A biaxial molecular magnet of spin 12 in a field along its medium axis: bounds from sums of squares

A giant spin has the anisotropy D S_z² + E′(S_x² − S_y²), with D = −1 and E′ = −0.3, so that z is its easy axis and y its hard one. The Zeeman field is (25, 0, 0). On the 25 states of S = 12, with [S_x, S_y] = iS_z,
H = −0.3 S_x² + 0.3 S_y² − S_z² − 25 S_x.
Bound the lowest eigenvalue E.

Bounds are rounded outwards (lower ones down, upper ones up). Gaps come from the printed numbers, unless stated otherwise.

A coherent state along the unit vector n has ⟨S_x²⟩ = 138 n_x² + 6, so ⟨H⟩ = −41.4 n_x² + 41.4 n_y² − 138 n_z² − 300 n_x − 6. At n = (1, 0, 0), E ≤ −347.40. At the unrounded minimum the curvatures of ⟨H⟩/S are 8.900 and 38.80, so harmonic fluctuations would lower its −347.400 by (√38.80 − √8.900)²/4, to −350.034 (uncertified). With m the projection on the unrounded best n, the states m = 11 and 10 lie 23.9 and 47.8 above m = 12, and |⟨12|H|10⟩| ≈ 10.8. Mixing m ≥ 10 gives E ≤ −349.726, m ≥ 8 gives E ≤ −350.021 and m ≥ 4 gives E ≤ −350.053.

Berezin–Lieb. H is an integral over coherent-state projectors, which resolve the identity, of a function found by S_x → 13 n_x and S_x² → 13·13.5 n_x² − 6.5. So E is at least that function's minimum on the sphere. The function is −52.65 n_x² + 52.65 n_y² − 175.5 n_z² − 325 n_x + 6.5. Adding 215.865 (n² − 1) and completing squares, E ≥ 6.5 − 215.865 − 162.5²/163.215 ≥ −371.16.

Real squares. Adding 1.3 times the Casimir S_x² + S_y² + S_z² = 156 gives H + 202.8 = S_x² + 1.6 S_y² + 0.3 S_z² − 25 S_x. Completing each square, E ≥ −202.8 − 12.5² ≥ −359.05. Equality would need the sharp values S_x = 12.5, S_y = 0 and S_z = 0, against ΔS_y ΔS_z ≥ |⟨S_x⟩|/2 = 6.25.

Complex squares are positive too, and bring in the commutators:
A = 1.02 S_x − 12.14, A†A = 1.0404 S_x² − 24.7656 S_x + 147.3796,
B = 0.32 S_z − 0.72 iS_y, B†B = 0.5184 S_y² + 0.1024 S_z² − 0.2304 S_x.
With 1.32 times the Casimir,
H + 205.92 = 1.02 S_x² + 1.62 S_y² + 0.32 S_z² − 25 S_x = A†A/1.02 + B†B/0.32 − 12.14²/1.02.
So E ≥ −205.92 − 12.14²/1.02 ≥ −350.41.

Diagonalization gives E ≤ −350.05383, which is about 2.65 below the best coherent state's −347.400. Gaps are shares of that 2.65. The ground state's unrounded moments give ⟨A†A/1.02⟩ ≈ 0.29 and ⟨B†B/0.32⟩ ≈ 0.064. The best sums of squares of polynomials of degree d in the spin give these bounds, beside the (uncertified) moments of their dual solutions. Each row has its own certificate, which isn't printed, so d = 1 can beat the rounded squares above.
d | operators | E ≥ | gap | ⟨S_x²⟩ | ⟨S_y²⟩ | ⟨S_z²⟩ | ⟨S_x⟩ | time
1 | 4 | −350.40536 | 13% | 140.12 | 2.65 | 13.23 | 11.84 | 30 ms
2 | 9 | −350.05386 | 0.0011% | 141.15 | 2.97 | 11.89 | 11.87 | 60 ms
exact | – | −350.05384 | – | 141.15 | 2.97 | 11.89 | 11.87 | –

For other spins, with the linear terms multiplied by S/12, the energy, that scale and each method's gap are below. The row S = 12 uses the figures above, and the others unrounded ones.
S | E ≤ | scale | Berezin–Lieb | real squares | d = 1 | d = 2
3 | −23.02 | 0.527 | 1019% | 422% | 55% | ≤0.01%
6 | −89.12 | 1.22 | 869% | 367% | 27% | ≤0.01%
12 | −350.05 | 2.65 | 796% | 339% | 13% | 0.0011%
24 | −1386.74 | 5.55 | 757% | 324% | 6.7% | ≤0.01%
48 | −5519.36 | 11.4 | 737% | 317% | 3.3% | ≤0.01%